Exact dimer ground states of a spin-½ chain with one dimer and a lone spin per cell

Each cell n ∈ ℤ has spins aₙ, bₙ and cₙ of length ½ (ħ = 1), in that order. With Tₙ = aₙ + bₙ,

H = D + λV, D = Σₙ 0.5 Tₙ², V = Σₙ [cₙ·Tₙ₊₁ + cₙ·Tₙ + aₙ₊₁·Tₙ].

Singlets on these dimers have energy 0. Bracket the range −λ₋ ≤ λ ≤ λ₊ in which no state is lower.

Bounds are rounded outwards (lower ones down, upper ones up). Percentages come from the printed bounds.

If C is a spin, or a sum of spins, outside a dimer of total spin T, and has length at most ℓ, then −r T²/2 ≤ C·T ≤ ℓ T²/2, with r = 1 for ℓ = ½ and ℓ + 1 otherwise, the triplet being the worst case. H ≥ 0 as long as each dimer's term in D pays for its terms in λV.

For λ > 0, the terms of V, grouped by dimer, obey (cₙ₋₁ + cₙ + aₙ₊₁)·Tₙ ≥ −(5/2) Tₙ²/2, so λ₊ ≥ 2/5. H is also the sum of the translates of

0.12 T₂² + 0.38 T₃² + λ[0.02 c₁·T₂ + 0.98 c₂·T₃ + 0.36 c₂·T₂ + 0.64 c₃·T₃ + 0.56 a₃·T₂ + 0.44 a₄·T₃],

which on c₁…a₄ first turns negative at |λ| = 0.4316 for total spin 0, 0.4313 for 1, 0.4444 for 2 and 1.2959 for 3 (and no sooner for any other), so λ₊ ≥ 0.431.

Any state with ⟨λV⟩ < 0 wins once |λ| > ⟨D⟩/|⟨V⟩|. Trial states that gained little or nothing are left out. As a product state that repeats every two cells, couple a₁ with b₁ to a singlet, so that ⟨a₁·b₁⟩ = −3/4; likewise c₁ with a₂; likewise b₂ with c₂. Per cell this has ⟨D⟩ = 3/8 and ⟨V⟩ = −3/4, so λ₊ ≤ 1/2. The best state of a finite run, with singlets and unpolarized lone spins elsewhere, gives λ₊ ≤ 0.4509 on c₁…b₃ (total spin 0), 0.4469 on c₁…c₃ (½), 0.4442 on c₁…b₄ (½), 0.4441 on c₁…c₄ (1) and 0.4433 on c₁…b₅ (0). Sharing each term among its copies in a cluster, equally or optimally, gives these lower bounds on λ₊:

best cluster tried of each length | equal shares | optimized | short of 0.4433 by | time
c₁…a₃ | 0.3999 | 0.3999 | 9.8% | 0.02 s
b₁…a₃ | 0.3999 | 0.3999 | 9.8% | 0.02 s
a₁…a₃ | 0.292 | 0.431 | 2.8% | 0.03 s
c₁…a₄ | 0.3999 | 0.431 | 2.8% | 0.07 s
b₁…a₄ | 0.3999 | 0.431 | 2.8% | 0.07 s
a₁…a₄ | 0.339 | 0.4364 | 1.6% | 0.3 s
c₁…a₅ | 0.3999 | 0.4365 | 1.5% | 0.8 s
b₁…a₅ | 0.3999 | 0.4365 | 1.5% | 3 s

So 0.4365 ≤ λ₊ ≤ 0.4433. The lower bound comes from the row c₁…a₅, and the upper from the finite run c₁…b₅, by separate certificates that are not printed.

For λ < 0, the terms of −V, grouped by dimer, obey −(cₙ₋₁ + cₙ + aₙ₊₁)·Tₙ ≥ −(3/2) Tₙ²/2, so λ₋ ≥ 2/3.

As a product state that repeats every cell, point a₁, b₁, c₁ up. Per cell this has ⟨D⟩ = 1 and ⟨V⟩ = 3/2, so λ₋ ≤ 2/3. So λ₋ = 2/3 exactly.